Bose–Hubbard model on the three-dimensional Lieb lattice at filling 2

Each site of the infinite three-dimensional Lieb lattice (A sites at the corners of cubes and B sites on their edges) holds any number of bosons, n = b†b. An A site (1/4 of all) has 6 neighbours, and a B site has 2 neighbours.
H = −Σ_⟨ij⟩ K_ij + Σ u_i, with K_ij = b_i†b_j + h.c. and u = 15n(n − 1), to which B sites add 30n.
Bound e, the lowest energy per site at mean density ⟨n⟩ = 2.

Bounds and percentage ranges are rounded outwards (lower ends down, upper ends up). Gaps and other percentages come from the printed numbers.

Anderson's bound writes H as a sum of overlapping cluster Hamiltonians h, each at least its lowest level. A chemical potential handles the density: replacing u by v = u − 63.3n shifts e by −126.6. Each h conserves N = Σ n, so small N can be diagonalized (levels at or near the minimum are rounded down, to certified floors). For the tail of large N, h is bounded by a sum of one-site floors, since ±K_ij ≤ n_i + n_j.
A bond, from A to B, has h = −K₁₂ + (1/6)v₁ + ½v₂. On |0, 4⟩, |1, 3⟩, |2, 2⟩, |3, 1⟩, |4, 0⟩ it is [23.4, −2, 0, 0, 0; −2, −31/2, −√6, 0, 0; 0, −√6, −34.4, −√6, 0; 0, 0, −√6, −33.3, −2; 0, 0, 0, −2, −12.2]. For N = 0…5 the lowest levels are 0, −16.81, −27.589, −33.758, −36.5991, −36.589. For whole n the floor is 2.5n² − 14.05n ≥ 5n − 36.2 on A and 7.5n² − 25.15n ≥ 5n − 30.3 on B, so h ≥ 5N − 66.5, which is at least −36.5 from N = 6 on. So e ≥ 126.6 + 3/2 × (−36.5991) ≥ 71.701.

For the star of bonds around an A site, let h be u − 63.3n at the centre, plus the mean of 3u − 189.9n − 6K over its 6 neighbours. For N = 0…16 the lowest levels are 0, −63.428, −97.299, −115.584, −133.255, −150.417, −167.096, −183.251, −198.741, −206.395, −210.633, −213.648, −215.72, −216.869, −216.8941, −214.845, −205.712. For whole n the floor is 15n² − 84.3n ≥ 12n − 153.9 on the centre and 7.5n² − 25.15n ≥ 12n − 44.3 on each of 6 tips, so h ≥ 12N − 419.7, which is at least −215.7 from N = 17 on. The stars add up to H with u replaced by u − 63.3n, so e ≥ 126.6 + 1/4 × (−216.8941) ≥ 72.376.

Trial states bound e from above. The best Gutzwiller product of one-site states that was found has probabilities P(0), P(1), … ≈ <0.001, 0.007, 0.333, 0.610, 0.049, 0.001, <0.001, … with |⟨b⟩| = 1.21 on A, and 0.001, 0.248, 0.736, 0.015, <0.001, … with |⟨b⟩| = 0.81 on B. From its unrounded amplitudes, on-site energy 75.811 and hopping −2.924 give e ≤ 72.887. Products of clusters of 2 and 1 sites, holding 1/6 of the bonds, give 72.847. Those of 4 sites, holding 1/2 of the bonds, give 72.760.

In the table, a cluster's bonds first have equal weights within a class, each with its share of its ends. Then each u, n and bond gets its own weight. The chemical potential is optimized for every entry. Sectors up to the listed N (lower for a row's smaller clusters) are certified one by one, on symmetric states, which hold the lowest level by Perron–Frobenius. A double star is a bond and every bond that touches it. An asterisk means that the tail's floor is reached, so a higher N could do better. Gaps from the reweighted bounds to 72.760 are relative to T = 3.04, the size of the hopping energy in the cluster product.
clusters | sites | N ≤ | states in the largest sector | e ≥ (equal) | e ≥ (reweighted) | gap | seconds
bonds | 2 | 24 | 25 | 71.708 | 71.708 | 35% | 0.1
stars | 7, 3 | 21 | 1844 | 72.270 | 72.378 | 13% | 1
double stars | 8 | 23 | 51328 | 72.356 | 72.396* | 12% | 26

For the double stars, leaving the weights of n, of u or of the bonds unoptimized gives 72.374, 72.373 or 72.361. With all weights free, also making equivalent sites agree on every P(n) up to n = 5 gives 72.400. Thus 72.400 ≤ e ≤ 72.760, and the Gutzwiller bound is too high by 4.1% to 17% of T.

With the hopping scaled by s, using reweighted stars:
s | e ≥ | Gutzwiller e ≤ | its largest |⟨b⟩|
1/4 | 74.508 | 74.605 | 0.93
1/2 | 73.904 | 74.132 | 1.02
3/4 | 73.192 | 73.563 | 1.12
5/4 | 71.469 | 72.103 | 1.28
3/2 | 70.476 | 71.220 | 1.34
2 | 68.287 | 69.216 | 1.43
As e is concave in s, the true hopping energy at s = 1 is at least (68.287 − 72.76)/1 = −4.473 and at most (72.76 − 74.508)/0.75 < −2.330.